Temple's bound for H₇⁶⁺ as a piece of the face-centred cubic lattice

Nuclei 1–7, each of charge 1, are fixed at (0,1,0), (1,0,0), (1,1,1), (1,2,0), (2,0,1), (2,2,1) and (3,1,1), in units of 4/√2. An electron in ℝ³, at distances r₁, …, r₇ from them, has H = −½Δ − 1/r₁ − … − 1/r₇ in atomic units. We enclose its ground energy E from a trial function's mean ⟨H⟩ and variance σ².

Bounds are rounded outwards (lower ones down, upper ones up), and gaps come from the printed numbers. Each basis's ⟨H⟩ and Eckart's numerator are rounded up, and ρ and Eckart's denominator down.

The point group Cs makes the sites within {2,4} and {5,6} equivalent. The distances, which the sums use unrounded, are
site | to 1 | to 2 | to 3 | to 4 | to 5 | to 6 | to 7 | others' charge/distance, summed | ⟨H⟩ in its 1s orbital
1 | 0 | 4 | 4 | 4 | 6.93 | 6.93 | 8.94 | 1.15 | −1.65
2 | 4 | 0 | 4 | 5.66 | 4 | 6.93 | 6.93 | 1.22 | −1.71
3 | 4 | 4 | 0 | 4 | 4 | 4 | 5.66 | 1.43 | −1.92
5 | 6.93 | 4 | 4 | 6.93 | 0 | 5.66 | 4 | 1.22 | −1.71
7 | 8.94 | 6.93 | 5.66 | 6.93 | 4 | 4 | 0 | 1.08 | −1.58

The ground state has no node, so the group leaves it unchanged, and all trial functions below are invariant too. If ρ is at most the next level of that symmetry, then ⟨(H−E)(H−ρ)⟩ ≥ 0, so E ≥ ⟨H⟩ − σ²/(ρ − ⟨H⟩) once ⟨H⟩ < ρ. Birman–Schwinger with N Sturmian shells on each of the 7 sites and a bounded tail certifies these floors under the first three such levels:
N | lowest | second | third | time
2 | −4.51 | −4.51 | −4.50 | 40 ms
4 | −2.46 | −2.44 | −2.43 | 50 ms
6 | −2.07 | −1.92 | −1.91 | 0.2 s
8 | −2.01 | −1.81 | −1.79 | 0.8 s
10 | −1.997 | −1.782 | −1.758 | 3.3 s
So take ρ = −1.79.

As a first trial function u, add up
e^(−0.6r₁²);
2e^(−0.6rᵢ²) for i = 2,4;
2e^(−0.08r₃²) + 10e^(−0.6r₃²);
2e^(−0.6rᵢ²) for i = 5,6.
With T = −½Δ and V = T − H, normalized u has ⟨T⟩ = 0.414, ⟨V⟩ = 2.310, ‖Tu‖² = 0.523, 2⟨Tu,Vu⟩ = 2.567 and ⟨V²⟩ = 6.001. So ⟨H⟩ is in [−1.897, −1.896] and σ² = ‖Hu‖² − ⟨H⟩² ≈ 0.523 − 2.567 + 6.001 − 3.598, from unrounded integrals, is at most 0.360, which gives E ≥ −1.897 − 0.360/0.106 ≥ −5.30.

Now give each site Gaussians with exponents 0.015×2.5ʲ, j = 0–31 for s, 1–10 for p, 1–6 for d and 2–4 for f, and keep their combinations of that symmetry; the interval integrals take 31 s. Temple uses the Ritz vector, and Lehmann's bound is Temple's maximized over the basis, which grows in j or in angular momentum, whichever gives the smaller σ². The split is the percentage of σ² within 0.15 of a site, from 0.15 to 1.5, and beyond 1.5 (uncertified).
basis | size | ⟨H⟩ | σ² ≤ | split | Temple | Lehmann | its gap/(−E)
s, j≤3 | 20 | −1.891 | 0.234 | 34/50/16 | −4.21 | −4.03 | 108%
sp, j≤3 | 56 | −1.932 | 0.183 | 39/53/8 | −3.23 | −2.98 | 53%
sp, j≤6 | 107 | −1.982 | 0.172 | 86/13/1 | −2.88 | −2.58 | 30%
sp, j≤10 | 175 | −1.984 | 0.0379 | 96/1/3 | −2.18 | −2.15 | 8.4%
sp, j≤15 | 200 | −1.9847 | 0.00515 | 74/7/19 | −2.012 | −2.010 | 1.3%
sp, j≤20 | 225 | −1.98474 | 0.00177 | 25/20/55 | −1.9939 | −1.9926 | 0.40%
spd, j≤20 | 339 | −1.98536 | 0.000577 | 69/8/23 | −1.9884 | −1.9882 | 0.14%
spd, j≤25 | 364 | −1.985368 | 0.000223 | 21/20/59 | −1.98651 | −1.98636 | 0.050%
spdf, j≤25 | 442 | −1.985417 | 6.83×10⁻⁵ | 58/12/30 | −1.98577 | −1.98574 | 0.016%
spdf, j≤31 | 472 | −1.985417 | 3.18×10⁻⁵ | 11/24/65 | −1.98558 | −1.98556 | 0.0072%
In the last row Temple's bound is 3.18×10⁻⁵/0.195 ≈ 0.00016 under ⟨H⟩, and beats the Sturmian floor −1.997.

Raising the top exponent from 143 to 13970 divides σ² by 7.4 and lifts Temple's bound by 0.17, while the unrounded ⟨H⟩ moves by 1×10⁻⁵. A missing cusp costs variance in proportion to (charge × ψ)² at the site. The best ψ has |ψ| = 0.074 at {1}, |ψ| = 0.11 at {2,4}, |ψ| = 0.46 at {3}, |ψ| = 0.092 at {5,6} and |ψ| = 0.022 at {7}, which, counting every site, predicts shares of 2%, 9%, 82%, 7% and <1%; within 0.15 of the sites, the row sp, j≤10 has 2%, 9%, 82%, 7% and <1%.

Leaving out some of the 472 functions moves the two unrounded bounds as follows:
left out | ⟨H⟩ rises by | Lehmann falls by
j>10 | 9.7×10⁻⁶ | 0.15
exponents up to 0.0375 | 5.1×10⁻⁷ | 7.1×10⁻⁶
p | 0.0024 | 0.025
d | 0.00022 | 0.0021
f | 4.9×10⁻⁵ | 0.00062
those on {1} | 0.0013 | 0.0024
those on {2,4} | 0.0060 | 0.0086
those on {3} | 0.053 | 0.12
those on {5,6} | 0.0043 | 0.0045
those on {7} | 0.00015 | 0.00035

The second level's floor from N = 4, −2.44, is under E itself and can't serve as ρ. With ρ = −1.92 from N = 6, Temple's last gap would be 0.00049 in place of 0.00016. Lehmann's method with two levels under ρ = −1.76 gives E ≥ −1.98554. Its floor for the second level of this symmetry, with the second Ritz value, puts that level in [−1.780, −1.761], which is [0.205, 0.225] above E. By Eckart's inequality, at most (⟨H⟩ − E)/(ρ − E) ≤ 0.00013/0.195 ≤ 0.00067 of the last Ritz vector's squared norm lies outside the true state. Altogether −1.98554 ≤ E ≤ −1.985417.